A ladder of bounds on the lowest ¹A₁, ³A₁ and ³B₂ levels of two electrons on charges 1/2, 1/2, 3/2, 1/2 and 1/2 (trigonal bipyramid, R = 2.5 bohr)

Two electrons move in the continuum around fixed point charges: X(1) and X(2) are the poles of a trigonal bipyramid with every edge R, and X(3), X(4) and X(5) go round its equator, where R = 2.5. In atomic units Ĥ = h₁ + h₂ + 1/r₁₂, with h = −∇²/2 − (1/2)/r_X(1) − (1/2)/r_X(2) − (3/2)/r_X(3) − (1/2)/r_X(4) − (1/2)/r_X(5). Energies omit the Coulomb energy among the centres, 5·(1/4)/2.5 + 4·(3/4)/2.5 + (1/4)/4.082 ≈ 1.761. The point group is C2v, with X(1) at (0, 2.04, −0.41), X(3) at (0, 0, 1.03) and X(4) at (1.25, 0, −1.13) and the others placed by symmetry. In each of the sectors ¹A₁ (totally symmetric), ³A₁ and ³B₂ (transforming like y), the levels are E₀ ≤ E₁ ≤ …, with each multiplet counted once. Enclose E₀.

Bounds are rounded outwards (lower ones and ρ down, upper ones up). Percentage gaps come from the printed numbers.

The simplest bound unites the centres. With the hydrogen-like g_A = −∇²/2 − 3.5/r_A, h = (1/7)g_X(1) + (1/7)g_X(2) + (3/7)g_X(3) + (1/7)g_X(4) + (1/7)g_X(5), so dropping the repulsion and filling each g's shells gives at least −12.25 for singlets (1s²) and −7.65625 for triplets (1s 2s). The states of h below −0.297 are counted by the eigenvalues above 1 of its Birman–Schwinger kernel. Expanding that in 1425 Sturmians, with a bound on the rest, shows that eigenvalue number 30 is at most 0.957, so there are only 29: 12×a₁ + 7×b₂ + 7×b₁ + 3×a₂. Gaussian orbitals |i⟩ approximate those, and 3×a₁ + b₂ + b₁ more allow for correlation. Bounds on their residuals prove h ≥ Σ eᵢ|i⟩⟨i| − 0.297(1 − P), where P projects on all 34. These are the main ones used below, with their radius about the centre of charge, their mean inverse distance from each kind of centre (which shows where they sit) and their e:

orbital | √⟨r²⟩ | ⟨1/r_X(1)⟩ | ⟨1/r_X(3)⟩ | ⟨1/r_X(4)⟩ | e
1a₁ | 1.44 | 0.42 | 1.45 | 0.43 | −1.9484
2a₁ | 2.11 | 0.45 | 0.60 | 0.60 | −1.2352
1b₂ | 2.43 | 0.55 | 0.47 | 0.39 | −1.0850
3a₁ | 3.3 | 0.36 | 0.46 | 0.31 | −0.8107
4a₁ | 3.3 | 0.39 | 0.36 | 0.37 | −0.7024
2b₂ | 3.5 | 0.35 | 0.37 | 0.31 | −0.6523
5a₁ | 3.7 | 0.31 | 0.35 | 0.35 | −0.6347
3b₂ | 5.0 | 0.27 | 0.26 | 0.23 | −0.5314
4b₂ | 5.2 | 0.26 | 0.23 | 0.23 | −0.4004

¹A₁ has 15·16/2 (a₁⊗a₁) + 8·9/2 (b₂⊗b₂) + 8·9/2 (b₁⊗b₁) + 3·4/2 (a₂⊗a₂) = 198 configurations. ³A₁ has 15·14/2 (a₁⊗a₁) + 8·7/2 (b₂⊗b₂) + 8·7/2 (b₁⊗b₁) + 3·2/2 (a₂⊗a₂) = 164 configurations. ³B₂ has 15·8 (a₁⊗b₂) + 8·3 (b₁⊗a₂) = 144 configurations. Without repulsion a configuration has its bare energy, the sum of its e. A state with an electron outside P is only known to lie above −1.9484 − 0.297 = −2.2454, a ceiling on every bound from these orbitals. Bazley's projection restores part of the repulsion: by Cauchy–Schwarz, 1/r₁₂ is at least the operator that is (Q r₁₂ Q)⁻¹ on a set Q of configurations and 0 elsewhere, so that replacement lowers every level.

Alone in Q, a configuration is lifted by 1/⟨r₁₂⟩, which is less than its true ⟨1/r₁₂⟩, while the others stay at their bare energies. The lowest few are:

sector | configuration | bare | ⟨r₁₂⟩ | bare + 1/⟨r₁₂⟩ | ⟨1/r₁₂⟩
¹A₁ | (1a₁)² | −1.9484 − 1.9484 = −3.8968 | 1.506 | −3.23 | 0.907
¹A₁ | 1a₁ 2a₁ | −1.9484 − 1.2352 = −3.1836 | 2.371 | −2.76 | 0.591
¹A₁ | 1a₁ 3a₁ | −1.9484 − 0.8107 = −2.7591 | 3.091 | −2.44 | 0.441
¹A₁ | 1a₁ 4a₁ | −1.9484 − 0.7024 = −2.6508 | 3.404 | −2.36 | 0.373
³A₁ | 1a₁ 2a₁ | −1.9484 − 1.2352 = −3.1836 | 2.736 | −2.82 | 0.418
³A₁ | 1a₁ 3a₁ | −1.9484 − 0.8107 = −2.7591 | 3.191 | −2.45 | 0.365
³A₁ | 1a₁ 4a₁ | −1.9484 − 0.7024 = −2.6508 | 3.454 | −2.36 | 0.342
³A₁ | 1a₁ 5a₁ | −1.9484 − 0.6347 = −2.5831 | 3.892 | −2.33 | 0.308
³B₂ | 1a₁ 1b₂ | −1.9484 − 1.0850 = −3.0334 | 2.783 | −2.67 | 0.415
³B₂ | 1a₁ 2b₂ | −1.9484 − 0.6523 = −2.6007 | 3.498 | −2.31 | 0.342
³B₂ | 1a₁ 3b₂ | −1.9484 − 0.5314 = −2.4798 | 4.861 | −2.27 | 0.249
³B₂ | 1a₁ 4b₂ | −1.9484 − 0.4004 = −2.3488 | 5.194 | −2.16 | 0.228

With Q made of all configurations of the lowest orbitals (46 s in all), each sector's first two levels are bounded as follows:

orbitals | size of Q in ¹A₁ | E₀ ≥ | E₁ ≥ | size of Q in ³A₁ | E₀ ≥ | E₁ ≥ | size of Q in ³B₂ | E₀ ≥ | E₁ ≥
1 | 1 | −3.2329 | −3.1836 | 0 | −3.1836 | −2.7591 | 0 | −3.0334 | −2.6007
2 | 3 | −3.2266 | −2.7591 | 1 | −2.8181 | −2.7591 | 0 | −3.0334 | −2.6007
3 | 4 | −3.2242 | −2.7591 | 1 | −2.8181 | −2.7591 | 2 | −2.6736 | −2.6007
4 | 5 | −3.2220 | −2.7591 | 1 | −2.8181 | −2.7591 | 2 | −2.6736 | −2.6007
6 | 12 | −3.2112 | −2.7112 | 6 | −2.8128 | −2.5831 | 4 | −2.6690 | −2.6007
9 | 21 | −3.2089 | −2.7043 | 12 | −2.8087 | −2.5213 | 10 | −2.6665 | −2.4798
13 | 34 | −3.2060 | −2.6995 | 21 | −2.8064 | −2.4412 | 21 | −2.6613 | −2.3488
29 | 140 | −3.2012 | −2.6947 | 111 | −2.8033 | −2.4374 | 105 | −2.6586 | −2.3071
31 | 167 | −3.1906 | −2.6917 | 136 | −2.7994 | −2.4336 | 119 | −2.6571 | −2.3069
34 | 198 | −3.1778 | −2.6759 | 164 | −2.7956 | −2.4320 | 144 | −2.6544 | −2.3036

For a normalized ψ of K symmetrized correlated Gaussians, λ = ⟨Ĥ⟩ is an upper bound and r = (Ĥ − λ)ψ is the residual. If λ < ρ ≤ E₁, then (Ĥ − E₀)(Ĥ − ρ) ≥ 0, which gives Temple's E₀ ≥ λ − ‖r‖²/(ρ − λ). Even with half its kinetic energy, h is certified to stay above −3.3. So with T the electrons' kinetic energy and any s > 0, Ĥ + c ≥ (T + s)/2 for c = 6.6 + s/2. Dividing the product by Ĥ + c discounts the residual's short wavelengths, and gives the weighted bound E₀ ≥ λ − μ(ρ + c)/(ρ − λ) for a certified μ ≥ 2⟨r|(T + s)⁻¹|r⟩. Both norms are rounded up far enough to cover the rounding of λ.

¹A₁ has ρ = −2.676, s = 2 and c = 7.6:

K | λ | ‖r‖² | μ | Temple's bound | weighted bound | seconds
2 | −3.084 | 1.84 | 0.104 | −7.60 | −4.340 | 0.2
4 | −3.117 | 1.33 | 0.0428 | −6.14 | −3.595 | 0.4
8 | −3.133 | 0.913 | 0.0160 | −5.14 | −3.306 | 1.0
16 | −3.1399 | 0.429 | 0.00316 | −4.065 | −3.1735 | 2.1
32 | −3.14118 | 0.270 | 0.000564 | −3.722 | −3.14716 | 5.8
64 | −3.141385 | 0.0869 | 7.50×10⁻⁵ | −3.329 | −3.142179 | 17
128 | −3.141410 | 0.0252 | 9.86×10⁻⁶ | −3.1956 | −3.141515 | 64

In the last row ρ − λ = 0.465410, so the weighted bound subtracts 9.86×10⁻⁶·4.924/0.465410 ≤ 0.000105.

³A₁ has ρ = −2.432, s = 2 and c = 7.6:

K | λ | ‖r‖² | μ | Temple's bound | weighted bound | seconds
2 | −2.731 | 1.64 | 0.0892 | −8.22 | −4.273 | 0.2
4 | −2.763 | 1.15 | 0.0334 | −6.24 | −3.285 | 0.4
8 | −2.780 | 0.707 | 0.0138 | −4.82 | −2.985 | 0.9
16 | −2.7864 | 0.432 | 0.00386 | −4.01 | −2.8427 | 2.3
32 | −2.7880 | 0.184 | 0.000817 | −3.305 | −2.7999 | 6.0
64 | −2.78833 | 0.109 | 0.000105 | −3.095 | −2.78986 | 18
128 | −2.788368 | 0.0343 | 1.60×10⁻⁵ | −2.8847 | −2.788601 | 66

In the last row ρ − λ = 0.356368, so the weighted bound subtracts 1.60×10⁻⁵·5.168/0.356368 ≤ 0.000233.

³B₂ has ρ = −2.304, s = 2 and c = 7.6:

K | λ | ‖r‖² | μ | Temple's bound | weighted bound | seconds
2 | −2.591 | 1.36 | 0.0837 | −7.33 | −4.136 | 0.2
4 | −2.627 | 0.966 | 0.0301 | −5.62 | −3.121 | 0.4
8 | −2.639 | 0.526 | 0.0104 | −4.21 | −2.804 | 0.9
16 | −2.6439 | 0.294 | 0.00242 | −3.509 | −2.6817 | 2.2
32 | −2.64502 | 0.162 | 0.000462 | −3.121 | −2.65220 | 6.0
64 | −2.64521 | 0.0501 | 7.19×10⁻⁵ | −2.793 | −2.64633 | 18
128 | −2.645245 | 0.0250 | 1.04×10⁻⁵ | −2.7186 | −2.645407 | 67

In the last row ρ − λ = 0.341245, so the weighted bound subtracts 1.04×10⁻⁵·5.296/0.341245 ≤ 0.000162.

Here are the lower bounds together. In brackets is each one's gap to the best upper bound, relative to the ionization energy (the ion's ground energy, from a separate trial function, less this level's upper bound: −1.948 + 3.141 = 1.193 for ¹A₁, −1.948 + 2.788 = 0.840 for ³A₁, −1.948 + 2.645 = 0.697 for ³B₂).

method | ¹A₁ | ³A₁ | ³B₂
united centres | −12.25 (764%) | −7.657 (580%) | −7.657 (719%)
bare | −3.8968 (63%) | −3.1836 (47%) | −3.0334 (56%)
Bazley, one configuration | −3.2329 (7.7%) | −2.8181 (3.5%) | −2.6742 (4.2%)
Bazley, 34 orbitals | −3.1778 (3.1%) | −2.7956 (0.86%) | −2.6544 (1.3%)
Temple | −3.1956 (4.5%) | −2.8847 (11%) | −2.7186 (11%)
weighted | −3.141515 (0.0088%) | −2.788601 (0.028%) | −2.645407 (0.023%)
E₀ ∈ | [−3.141515, −3.141410] | [−2.788601, −2.788368] | [−2.645407, −2.645245]

³A₁ − ¹A₁ is in [0.352809, 0.353147], and the first row whose bound on ³A₁ proves that order is "Bazley, one configuration". ³B₂ − ¹A₁ is in [0.496003, 0.496270], and the first row whose bound on ³B₂ proves that order is "bare". Adding at least 1.761 for the centres puts ¹A₁ above −1.381, at least 0.029 above separated centres with two 1s electrons on a charge 3/2 (at most −(3/2 − 5/16)² ≤ −1.410, by a screened 1s² trial function). Adding at least 1.761 for the centres puts ³A₁ above −1.028, at least 0.222 above separated centres with one 1s electron on a charge 3/2 and one 1s electron on a charge 1/2 (−9/8 − 1/8 = −1.25). The lowest triplet is ³A₁, as the same methods give ³B₂ ≥ −2.645407, ³B₁ ≥ −2.5913 and ³A₂ ≥ −2.2908. The last trial functions have these means, which are not bounds (Σ runs over the electrons, and equivalent centres are averaged):

state | kinetic energy | r₁₂ | 1/r₁₂ | Σ1/r_X(1) | Σ1/r_X(3) | Σ1/r_X(4)
¹A₁ | 1.466 | 2.10 | 0.618 | 0.867 | 2.290 | 0.923
³A₁ | 1.633 | 3.05 | 0.371 | 0.851 | 1.958 | 1.005
³B₂ | 1.459 | 3.17 | 0.360 | 0.952 | 1.803 | 0.808